A wire network of six cells at flux 1/8 per square

· 1 · ·
2 3 4 5
6 · · ·

Equal digits mark the unit squares of one cell, and thin wires follow the cells' outlines. With f = 1/8 flux quanta per square, bound the lowest eigenvalue λ of (−i d/ds − a)², where a is the vector potential along a wire and junctions are Kirchhoff. In a superconductor, λ sets the Little–Parks shift of Tc.

Bounds are rounded outwards (lower ones down, upper ones up). Percentages come from the printed bounds.

From the picture's lower left corner, the junctions are at A(1, 2), B(2, 2), C(3, 2), D(0, 1), E(1, 1), F(2, 1), G(3, 1). A ring of length P whose flux is δ from an integer costs at least (2πδ/P)². Share out each wire's kinetic energy among rings:

cells enclosed | wires | P | flux | level | share | share×level ≥
1 | AB AB′ | 4 | 1/8 | π²/256 | 1/2 | 0.0192
2 | AD AE DE | 4 | 1/8 | π²/256 | 1/6 | 0.0064
3 | AB AE BF EF | 4 | 1/8 | π²/256 | 1/6 | 0.0064
4 | BC BF CG FG | 4 | 1/8 | π²/256 | 1/6 | 0.0064
5 | CG CG′ | 4 | 1/8 | π²/256 | 1/2 | 0.0192
6 | DE DE′ | 4 | 1/8 | π²/256 | 1/2 | 0.0192
1, 3 | AB′ AE BF EF | 6 | 1/4 | π²/144 | 1/3 | 0.0228
2, 6 | AD AE DE′ | 6 | 1/4 | π²/144 | 1/3 | 0.0228
4, 5 | BC BF CG′ FG | 6 | 1/4 | π²/144 | 1/3 | 0.0228
1, 2, 3, 4 | AB′ AD BC CG DE EF FG | 10 | 1/2 | π²/100 | 1/6 | 0.0164
2, 3, 4, 5 | AB AD BC CG′ DE EF FG | 10 | 1/2 | π²/100 | 1/6 | 0.0164
2, 3, 4, 6 | AB AD BC CG DE′ EF FG | 10 | 1/2 | π²/100 | 1/6 | 0.0164

No wire's shares may exceed 1 in all, and each wire collects share×level from every ring through it. The phase θ is for later.

wire | cells beside it | ℓ | θ = 2πf∫x dy | share used | cost per probability
AB | 1, 3 | 1 | 0 | 1 | 0.0192 + 0.0064 + 0.0164 + 0.0164 = 0.0584
AB′ | 1 | 3 | −π/4 | 1 | 0.0192 + 0.0228 + 0.0164 = 0.0584
AD | 2 | 2 | 0 | 1 | 0.0064 + 0.0228 + 0.0164 + 0.0164 + 0.0164 = 0.0784
AE | 2, 3 | 1 | −π/4 | 1 | 0.0064 + 0.0064 + 0.0228 + 0.0228 = 0.0584
BC | 4 | 1 | 0 | 1 | 0.0064 + 0.0228 + 0.0164 + 0.0164 + 0.0164 = 0.0784
BF | 3, 4 | 1 | −π/2 | 1 | 0.0064 + 0.0064 + 0.0228 + 0.0228 = 0.0584
CG | 4, 5 | 1 | −3π/4 | 1 | 0.0064 + 0.0192 + 0.0164 + 0.0164 = 0.0584
CG′ | 5 | 3 | −π | 1 | 0.0192 + 0.0228 + 0.0164 = 0.0584
DE | 2, 6 | 1 | 0 | 1 | 0.0064 + 0.0192 + 0.0164 + 0.0164 = 0.0584
DE′ | 6 | 3 | π/4 | 1 | 0.0192 + 0.0228 + 0.0164 = 0.0584
EF | 3 | 1 | 0 | 1 | 0.0064 + 0.0228 + 0.0164 + 0.0164 + 0.0164 = 0.0784
FG | 4 | 1 | 0 | 1 | 0.0064 + 0.0228 + 0.0164 + 0.0164 + 0.0164 = 0.0784

The cheapest wire bounds the whole, so λ ≥ 0.0584, set by AB, AB′, AE, BF, CG, CG′, DE and DE′. From above, London's trial state has constant modulus. If its phase winds (0, 0, 0, 0, 0, 0) times around the cells, its loop currents 2πj obey Kirchhoff's equations, with lengths as resistances and winding − flux as the source:

4j₁ − j₃ = −1/8
4j₂ − j₃ − j₆ = −1/8
−j₁ − j₂ + 4j₃ − j₄ = −1/8
−j₃ + 4j₄ − j₅ = −1/8
−j₄ + 4j₅ = −1/8
−j₂ + 4j₆ = −1/8

Thus j ≈ (−0.04987, −0.06153, −0.07448, −0.06153, −0.04663, −0.04663), and Σj×(right side) ≈ 0.042584. Times 4π², over the total length 19, this gives λ ≤ 0.08849. The windings (0, 0, 1, 0, 0, 0) give the next-lowest value, 0.4250.

Solving on each wire gives an exact count. The levels below k² number Σ⌊kℓ/π⌋ plus the negative pivots of the Hermitian matrix with diagonal Σ cot kℓ and off-diagonals −Σexp(iθ)/sin kℓ.

Here every kℓ is below π, so only the pivots count.

k | pivots, A to G | count
0.2966 | 8.84, 8.41, 5.96, 5.09, 3.98, 4.14, 0.00050 | 0
0.2967 | 8.83, 8.41, 5.96, 5.08, 3.98, 4.14, −0.0032 | 1

The count gives 0.087971 ≤ λ ≤ 0.088031. The rings reach 66% of that upper bound, and London's exceeds it by 0.52%.

The three methods at this and other fields:

flux f | rings' bound, best shares | λ | London's bound | windings
1/20 | 0.00945 | 0.0141 to 0.0142 | 0.0142 | (0, 0, 0, 0, 0, 0)
1/10 | 0.0378 | 0.0564 to 0.0565 | 0.0567 | (0, 0, 0, 0, 0, 0)
1/8 | 0.0590 | 0.087971 to 0.088031 | 0.0885 | (0, 0, 0, 0, 0, 0)
1/5 | 0.118 | 0.221 to 0.222 | 0.227 | (0, 0, 0, 0, 0, 0)
3/10 | 0.154 | 0.348 to 0.349 | 0.413 | (0, 0, 1, 0, 0, 0)
2/5 | 0.213 | 0.474 to 0.475 | 0.562 | (0, 0, 1, 0, 0, 0)
1/2 | 0.308 | 0.486 to 0.487 | 0.566 | (0, 0, 1, 0, 1, 1)